The quadrupole moment Θ_xx of pyrazinium from density matrices under an energy cap

Pyrazinium, C₄H₅N₂⁺, is the planar ring NH–CH–CH–N–CH–CH, numbered 1 to 6 in that order. The ring atoms lie on a circle in the yz plane, with z pointing from its centre to N1 and numbers increasing from +z towards +y, and outside bonds are radial. Its bonds, and their symmetric copies, are N1–C2 = 1.34, C2–C3 = 1.40, C3–N4 = 1.33, N–H = 1.01 and C–H = 1.09 Å. Ĥ is the Coulomb Hamiltonian of 6 π electrons (36 more are frozen) in 6 orbitals: π₁² π₂² π₃² of Hartree–Fock (RHF) in cc-pVDZ, and the 3 virtual π combinations closest to the STO-3G space. Its rounded integrals define a finite-basis problem, not the continuum one. Energies are in mEh, with totals counted from E(RHF) = −263.053 Eh. The Fock levels are π₁ −824 (48% on N1), π₂ −671 (42% on N4), π₃ −569 (27% each on C2 and C6), π₄ −73 (29% on N4), π₅ −3 (27% each on C3 and C5) and π₆ 200. Percentages are uncertified weights of orbitals on atoms and, below, of vectors in excitations i → a of the RHF determinant (only the largest are listed).

ψ is the lowest of 95 ¹A₁ states (in C₂v), and A is the quadrupole moment Θ_xx, ½Σq(3x² − r²) over all charges q, about the centre of nuclear charge (in ea₀²). Operators are projected on these states. Enclose ⟨A⟩ in ψ by semidefinite programs over the 204 elements of the one- and two-electron density matrices, given the electron number N, the spin S and an upper bound U on the energy. Bounds are rounded outwards. Widths are taken from the printed bounds; other table entries, intermediate steps and diagnostics use unrounded values.

The one-electron matrix of A has the rounded eigenvalues 1.332, 1.747, 1.995, 2.67, 2.721, 3.074, and the nuclei and frozen electrons add −21.127. Filling the unrounded ones from either end with 3 pairs gives A₋ = −10.98 ≤ A ≤ A₊ = −4.19. Shell by shell, RHF gives −21.127 (nuclei and frozen electrons) + 2×1.460 (π₁) + 2×1.974 (π₂) + 2×1.757 (π₃) ≈ −10.74. Every state has ⟨O†O⟩ ≥ 0 for O ~ aa (D), a†a† (Q) and a†a (G), and ⟨O†O + OO†⟩ ≥ 0 for aaa (T1) and a†aa (T2). For O ~ a†a that keep its spin and spatial symmetry, the eigenstate ψ also obeys 7 Brillouin equations ⟨[Ĥ, O]⟩ = 0 (B) and, being the lowest, stability, ⟨[O†, [Ĥ, O]]⟩ ≥ 0 (St). So ⟨A⟩ lies between the extremes of A over all density matrices that pass these tests and have ⟨Ĥ⟩ ≤ U; no gap is needed. With U = −72.74, from full CI, verified dual solutions give these intervals, whose widths are in units of 0.171, the distance from RHF's −10.743 to the uncertified true −10.572:
conditions | largest block | seconds | energy ≥ | ⟨A⟩ | width
D and occupations ≤ 2 | 13 | 0.23 | −1245 | [−10.98, −5.39] | 33
DQ | 13 | 0.29 | −337 | [−10.89, −7.24] | 21
DQG | 20 | 0.53 | −86 | [−10.73, −10.30] | 2.5
DQG + B | 20 | 0.51 | −86 | [−10.68, −10.34] | 2.0
DQG + T1 + T2 | 112 | 6.5 | −73.18 | [−10.607, −10.529] | 0.46
DQG + T1 + T2 + B | 112 | 6.8 | −73.18 | [−10.598, −10.538] | 0.35

B removes 21% of the DQG width. It cannot raise the energy bound, since the relaxed set is closed under orbital rotations. T1 and T2 take the distance from that bound to U from 13.26 to 0.44, for which a square-root law predicts a width of 0.43×√(0.44/13.26) ≈ 0.078; it is 0.078. Keeping occupations between 0 and 2, DQG + B gives [−10.69, −10.25] without D, [−10.69, −10.28] without Q and [−10.75, −7.25] without G.

On states of this N and S, with the squares O†O sorted by O's spin, the DQG certificates read, with rounded multipliers, A + 10.73 ⪰ 0.00644(U − Ĥ) + squares, whose mean in ψ includes 38% from triplet G, 35% from singlet G and 13% from singlet Q; and −10.30 − A ⪰ 0.0103(U − Ĥ) + squares, whose mean in ψ includes 36% from singlet G, 24% from triplet G and 20% from singlet Q. DQG's extreme one-electron density matrices (uncertified) differ most in:
element | of A | at the minimum | in ψ | at the maximum
π₁–π₄ | 0.299 | −0.131 | −0.028 | 0.051
π₃ | 1.757 | 1.952 | 1.916 | 1.822
π₅ | 2.71 | 0.043 | 0.075 | 0.154
π₂–π₄ | 0.134 | −0.036 | 0.031 | 0.073
The minimum has |⟨[Ĥ, O]⟩| = 130 for the rotation of π₁ into π₄, and a violated doublet T2 condition, led by a†(π₅) a(π₅) a(π₃). The maximum has |⟨[Ĥ, O]⟩| = 120 for the rotation of π₁ into π₄, and a violated doublet T2 condition, led by a†(π₅) a(π₃) a(π₅).

Looser caps give these intervals, beside the extremes over genuine states under the same cap:
cap U | all ¹A₁ states (uncertified) | DQG | DQG + B | DQG + B + St
none | – | [−10.98, −4.19] | [−10.76, −4.80] | [−10.76, −7.23]
0 (RHF) | [−10.92, −9.93] | [−10.93, −9.83] | [−10.76, −9.90] | [−10.76, −9.90]
−68.5 (CISD) | [−10.68, −10.44] | [−10.76, −10.26] | [−10.70, −10.30] | [−10.70, −10.30]
−72.74 (full CI) | [−10.577, −10.567] | [−10.73, −10.30] | [−10.68, −10.34] | [−10.68, −10.34]

With no cap, B and St leave 52% of DQG's interval, and B alone 88%. The RHF value, −10.7432, is first excluded by DQG, and DQG + T1 + T2 + B proves that correlation in this space raises ⟨A⟩ by 0.145 to 0.206 ea₀².